Effective mass along ∇z from the ground state's density, in a tetragonal lattice with space group P4₂mc

In the infinite continuum, H = −∇² + (∇²√ρ)/√ρ has ground state √ρ, where

ρ = 1 − 0.1 C₁ + 0.3 C₂ + 0.25 C₃
C₁ = cos x + cos y
C₂ = cos x sin z − cos y sin z
C₃ = sin 2z

The coordinates are the phases of the reciprocal basis vectors, in which ∇² = ∂x² + ∂y² + 0.75∂z². For small k along ∇z the lowest band is φ|k|². Bound φ = m/m*, which is also a mean-field condensate's superfluid fraction at this density.

Bounds are rounded outwards (lower ones down, upper ones up). Percentages come from the printed numbers.

For periodic u, the state √ρ exp(iκ(z + u)) has energy κ²J, where J = ⟨ρ|∇(z + u)|²⟩ is a mean over the cell. The best u is exact to order κ², so φ = min J/0.75. Subdividing the cell proves 0.26 ≤ ρ ≤ 1.74, so φ ≥ 0.26. By Cauchy–Schwarz, any conserved current also gives a lower bound. A uniform one gives φ ≥ 1/⟨1/ρ⟩ ≥ 0.89, and straight streamlines (Leggett) the mean of each line's harmonic mean, φ ≥ 0.91. At fixed z, ρ averages to 1 + 0.25 sin 2z, so the best u(z) gives the harmonic mean of that, φ ≤ 0.969.

Any u has a residual r = ∇·ρ∇(z + u), and correcting it would lower J by exactly ⟨r (−∇·ρ∇)⁻¹ r⟩. Replacing ρ there by its extremes puts the minimum between J − R/0.26 and J − R/1.74, where R = ⟨r (−∇²)⁻¹ r⟩. These ten waves are needed, with −∇²f = tf:

wave | t | mean square
f₁ = cos x cos z − cos y cos z | 1.75 | 1/2
f₂ = cos 2z | 3 | 1/2
f₃ = cos x sin z − cos y sin z | 1.75 | 1/2
f₄ = sin 2z | 3 | 1/2
f₅ = cos x cos 2z + cos y cos 2z | 4 | 1/2
f₆ = cos 2x cos z − cos 2y cos z | 4.75 | 1/2
f₇ = cos x cos y sin 2z | 5 | 1/8
f₈ = cos 2x sin 2z + cos 2y sin 2z | 7 | 1/2
f₉ = cos x sin 3z − cos y sin 3z | 7.75 | 1/2
f₁₀ = sin 4z | 12 | 1/2

∇z·∇C₁ = 0, ∇z·∇C₂ = 0.75 f₁ and ∇z·∇C₃ = 1.5 f₂. So u = 0 has r = 0.225 f₁ + 0.375 f₂ and R = 0.225²×(1/2)/1.75 + 0.375²×(1/2)/3 ≈ 0.03790, giving 0.805 ≤ φ ≤ 0.971, which gains nothing from below. Next vary u in f₁ and f₂.

−∇·(C₁∇f₁) = (11/8) f₆
−∇·(C₂∇f₁) = (3/4) f₄ − (5/2) f₇ + (7/8) f₈
−∇·(C₃∇f₁) = (1/8) f₃ + (13/8) f₉
−∇·(C₁∇f₂) = 3 f₅
−∇·(C₂∇f₂) = −(3/4) f₃ + (9/4) f₉
−∇·(C₃∇f₂) = 3 f₁₀

With coefficients c₁ and c₂, J = 0.75 − 0.225 c₁ − 0.375 c₂ + 0.875 c₁² + 1.5 c₂². Near its minimum, u = 0.13 f₁ + 0.12 f₂ has J ≈ 0.7121 and
r = −0.0025 f₁ + 0.015 f₂ + 0.0229375 f₃ − 0.02925 f₄ + 0.036 f₅ + 0.017875 f₆ + 0.0975 f₇ − 0.034125 f₈ − 0.1338125 f₉ − 0.09 f₁₀.
Then R ≈ 0.00234 (its largest parts being 49% from f₉, 14% from f₁₀ and 10% from f₇), so 0.937 ≤ φ ≤ 0.948. The best u has the symmetry of ∇z·∇ρ, and all such waves up to a cutoff give:

symmetrized waves in u | J/0.75 ≤ | φ ≥ | φ ≤ | width/(1 − φ) | time
6 with t ≤ 3 | 0.9491 | 0.9381 | 0.9475 | 17% | 1 ms
16 with t ≤ 5.75 | 0.9485 | 0.9394 | 0.9472 | 14% | 1 ms
39 with t ≤ 12 | 0.94588 | 0.94502 | 0.94576 | 1.4% | 5 ms
88 with t ≤ 22.75 | 0.94564 | 0.94550 | 0.94562 | 0.22% | 2 ms
197 with t ≤ 40.75 | 0.9455920 | 0.9455829 | 0.9455907 | 0.014% | 8 ms
437 with t ≤ 72 | 0.94558881 | 0.94558836 | 0.94558874 | 0.00070% | 24 ms

So 1.05754220 ≤ m*/m ≤ 1.05754263. Second order in ρ − 1 gives 1 − 0.03790/0.75, which is provably too high, by about 7.1% of 1 − φ. Along ∇x, φ lies in [0.9813, 0.9814], so that direction is lighter.

Changing the modulation gives:

ρ | second order | certified φ
1 − 0.05 C₁ + 0.15 C₂ + 0.125 C₃ | 0.9874 | [0.9871, 0.9872]
1 + 0.3 C₂ + 0.25 C₃ | 0.9495 | [0.9459, 0.9460]
1 − 0.1 C₁ + 0.25 C₃ | 0.9688 | [0.9679, 0.9680]
1 − 0.1 C₁ + 0.3 C₂ | 0.9807 | [0.9799, 0.9800]